How strongly is ³⁵Cl⁻–¹³²Xe bound?

Let ρ = r/(3.8 Å) > 0 be the scaled separation in ³⁵Cl⁻–¹³²Xe, and u = 1/ρ. At rotational quantum number J, in cm⁻¹,

H = −B d²/dρ² + BJ(J + 1)u² + V, B = 0.04224, V = −1190u⁴ + 690u⁶ − 6060u⁸ + 9660u¹⁰ − 5080u¹² + 950u¹⁴.

B belongs to the reduced mass 27.64 daltons. V was fitted to counterpoise-corrected CCSD(T) energies in a diffuse triple-zeta basis from 3.1 to 9.2 Å (rms error 1% of the depth), so its coefficients are not the true long-range constants. The rounded numbers define H, whose continuum starts at 0.

Bound the lowest energy E at J = 0, and find the highest J at which H has a negative eigenvalue. All claims are about this model, not about experiment.

Bounds, including the tabulated min U and any figure marked "at least" or "at most", are rounded outwards (lower ones down, upper ones up). The percentages below come from the printed numbers.

V is lowest at u = 1.0041 (r = 3.785 Å), so E ≥ −1030.33. The harmonic quantum there is 58.75. For any W(u), H = B(−d/dρ + W)(d/dρ + W) + U at J = 0, with U = V − 0.04224(W² + u² dW/du), so E ≥ min U. The wall 950u¹⁴ keeps U bounded below only if W has degree at most 7, with a top coefficient of at most 150 in size. With a constant and one power, the bounds and their slack (the distance to the best upper bound below, −1001.20027) are:

W | min U | slack/zero-point energy (29.1)
155 − 155u | −1024 | 78%
155 − 155u² | −1018 | 58%
154 − 154u³ | −1010.7 | 33%
154 − 154u⁴ | −1004.1 | 10%
108.2 − 107.5u⁵ | −1007.4 | 21%
72 − 70.9u⁶ | −1013 | 41%
47 − 45.9u⁷ | −1017 | 54%

The best of these has U ≈ −1001.764 + 813.528u⁴ + 26.020u⁵ + 690.000u⁶ − 7061.764u⁸ + 9660.000u¹⁰ − 5080.000u¹² + 950.000u¹⁴, with minima −1001.76 at u = 0 and −1004.04 at u = 1. Each row below adds the power for which the search found the highest bound (the time is for its last solution alone):

added | W | min U | slack | time
u | 149.64 + 15.6u − 164.77u⁴ | −1002.9 | 5.8% | 300 ms
u⁶ | 58.377394 + 184.09883u − 293.452817u⁴ + 51.300128u⁶ | −1001.20059 | 0.0011% | 400 ms

From above, ρ^687 exp(−686.6ρ) has ⟨uⁿ⟩ = 1373.2ⁿ(1374 − n)!/1374!. Its kinetic energy is 14.5031 and ⟨V⟩ = −1192.4311 + 695.1508 − 6156.2397 + 9924.4000 − 5293.5645 + 1007.0255, so E ≤ −1001.155. With the same exponential, Ritz's method gives −1001.20012 with ρ^686 to ρ^689 and −1001.20027 with ρ^684 to ρ^693. The dissociation energy of ³⁵Cl⁻–¹³²Xe thus lies in [1001.20027, 1001.20059] cm⁻¹, at least 97.1% of the well's depth. The harmonic level, min V plus half the quantum or −1000.955, is too high by at least 0.24.

Rotation unbinds the pair once 0.04224J(J + 1) + U/u² ≥ 0 everywhere. With W = 0, V/u² ≥ −1089.428, which rules out J ≥ 161. With W = 146.7u − 181.8u⁴,

U/u² ≈ −915.2390 − 1190.0000u² + 2283.8036u³ + 690.0000u⁴ − 7456.0844u⁶ + 9660.0000u⁸ − 5080.0000u¹⁰ + 950.0000u¹² ≥ −1070.7387,

and 0.04224·159·160 = 1074.5856 rules out J ≥ 159. At J = 158, 60 powers of ρ give an energy of at most −6.28. So the last bound rotational level of ³⁵Cl⁻–¹³²Xe has J = 158.

Gaps and ratios use the printed bounds unless stated. Intermediate decimals and uncertified values are each rounded from full precision, but the harmonic level uses the printed min V and quantum. The final lower bound is that of the W with 4 adjustable terms.